Density-matrix conditions for an 11-site piece of the square lattice in the attractive Hubbard model

The sites, with one orbital each, lie on a square grid:

 1   2       3   4
 5   6   7   8   9
10  11

The 13 nearest-neighbour bonds are 1–2, 3–4, 5–6–7–8–9, 10–11, 1–5, 2–6, 3–8, 4–9, 5–10 and 6–11. The Hamiltonian is H = −Σ tᵢⱼhᵢⱼ + U Σ nᵢ↑nᵢ↓, where hᵢⱼ = Σσ (c†ᵢσ cⱼσ + h.c.) hops along a bond. The hopping tᵢⱼ is 0.3 on 5–6, and 1 on the other bonds, with U = −6.

We bound E₀, the lowest energy of this finite lattice model with 10 electrons and any spin, by minimizing ⟨H⟩ under conditions that every two-electron density matrix obeys. The dual solutions are verified in interval arithmetic.

Bounds are rounded outwards (lower ones down, upper ones up). Gaps, gains and their percentages come from the printed numbers.

The one-electron levels are ±2.317, ±2.052, ±1.148, ±1, ±0.440 and 0, so 10 free electrons close a shell below a gap of 0.440. The best determinant found gives E₀ ≤ −33.838 and a Lanczos vector of spin 0 over 213,444 determinants gives E₀ ≤ −34.823, a correlation energy of 0.985.

Averaged over spin rotations and the four permutations of the sites that preserve H, the one- and two-electron density matrices have 1645 distinct entries, which fix ⟨H⟩ and are tied by ⟨Σnᵢ⟩ = 10 and ⟨c†c(Σnᵢ − 10)⟩ = 0. Condition D asks for ⟨A†A⟩ ≥ 0 for every combination A of products cc, which gives blocks of 66 singlet and 55 triplet pairs. Alone, it lets all 45 electron pairs take the ground state of two electrons with the one-body terms divided by 9. That energy is at least −6.0195 for a singlet and −0.4855 for a triplet, so E₀ ≥ 45×(−6.0195) = −270.8775. This puts 2.78 electrons in one orbital.

Q does the same for c†c†, and G for c†c less a constant, with 121 charge and 121 spin operators. T1 and T2 ask for ⟨A†A + AA†⟩ ≥ 0 with A made of ccc or of c†cc, in which three-electron terms cancel. Here their terms lie on at most two sites or on one of the 20 connected triples. Symmetry splits the blocks further.

conditions | largest block | seconds | E₀ ≥ | gap/correlation energy
DQ | 40 | 3.1 | −270.751 | 23952%
DG | 69 | 5.1 | −35.484 | 67%
DQG | 69 | 5.2 | −35.383 | 57%
DQG + T1 | 83 | 5.1 | −35.257 | 44%
DQG + T2 terms within a bond | 69 | 4.2 | −35.381 | 57%
DQG + T2 terms on any two sites | 191 | 6.1 | −35.052 | 23%
DQG + T1 + T2 | 257 | 16 | −34.974 | 15%

The optima found violate the missing conditions by these lowest eigenvalues, for A with a unit vector of coefficients over distinct products of spin orbitals.

optimum | Q (singlet, triplet) | G (charge, spin) | T1 (spin ½, 3/2) | T2 (spin ½, 3/2)
D | −1.7, −1.7 | −11, −11 | −2.4, −2.4 | −11, −11
DQ | imposed | −4.0, −4.0 | −0.48, −0.42 | −4.0, −4.0
DG | −0.15, −0.015 | imposed | −0.14, −0.029 | −0.15, −0.10
DQG | imposed | imposed | −0.062, −0.027 | −0.061, −0.037
DQG + T1 | imposed | imposed | imposed | −0.054, −0.032

A most violated T2 operator at the DQG optimum has 6%, 74% and 20% of its weight on one, two and three sites. Of the 0.409 that T1 and T2 gain together, T1 alone brings 31% and T2 within bonds 0.5%. Taking one block out of DQG lowers its unrounded bound by 235.072 for G's spin block, 0.182 for G's charge block, 0.096 for Q's singlets, 0.089 for D's singlets and 0.007 for D's triplets, and by under 0.001 for Q's triplets. Some of the uncertified optimal moments compare with the symmetry-averaged trial state's as follows.

moment | DQ | DQG | all five | trial state
⟨n₁⟩ | 0.922 | 1.047 | 1.075 | 1.152
⟨n₂⟩ | 0.923 | 0.865 | 0.829 | 0.759
⟨n₃⟩ | 0.905 | 0.618 | 0.630 | 0.559
⟨n₄⟩ | 0.908 | 1.121 | 1.144 | 1.253
⟨n₅⟩ | 0.908 | 0.869 | 0.839 | 0.786
⟨n₁↑n₁↓⟩ | 4.142 | 0.465 | 0.476 | 0.515
⟨n₂↑n₂↓⟩ | 4.146 | 0.377 | 0.355 | 0.320
⟨n₃↑n₃↓⟩ | 4.066 | 0.263 | 0.266 | 0.232
⟨n₄↑n₄↓⟩ | 4.078 | 0.512 | 0.520 | 0.574
⟨n₅↑n₅↓⟩ | 4.080 | 0.378 | 0.360 | 0.334
⟨h₁₂⟩ | 0.110 | 0.832 | 0.813 | 0.805
⟨h₁₅⟩ | 0.110 | 0.820 | 0.801 | 0.789
⟨h₂₆⟩ | 0.106 | 0.751 | 0.738 | 0.725
⟨h₃₄⟩ | 0.108 | 0.725 | 0.724 | 0.726
⟨h₃₈⟩ | 0.103 | 0.627 | 0.622 | 0.593
⟨S₁·S₂⟩ | −0.006 | −0.036 | −0.041 | −0.042
⟨S₁·S₅⟩ | −0.006 | −0.035 | −0.040 | −0.041
⟨S₂·S₆⟩ | −0.005 | −0.029 | −0.035 | −0.036
⟨S₃·S₄⟩ | −0.005 | −0.033 | −0.035 | −0.037
natural occupation 4 | 0.999 | 1.504 | 1.485 | 1.511
natural occupation 5 | 0.948 | 1.264 | 1.268 | 1.383
natural occupation 6 | 0.912 | 0.543 | 0.551 | 0.504
natural occupation 7 | 0.880 | 0.481 | 0.528 | 0.454

As U varies, the first three rungs give these lower bounds.

U | best determinant | trial spin | E₀ ≤ | DQ | DG | DQG | last gap/correlation energy
−4 | −25.444 | 0 | −26.517 | −180.971 | −27.054 | −26.951 | 40%
1 | −11.546 | 0 | −11.726 | −12.316 | −11.788 | −11.768 | 23%
2 | −9.342 | 0 | −9.931 | −11.523 | −10.270 | −10.198 | 45%
4 | −6.294 | 0 | −7.675 | −10.710 | −8.539 | −8.375 | 51%
8 | −3.993 | 0 | −5.431 | −9.990 | −7.185 | −6.870 | 100%
16 | −3.017 | 0 | −3.893 | −9.473 | −6.483 | −5.997 | 240%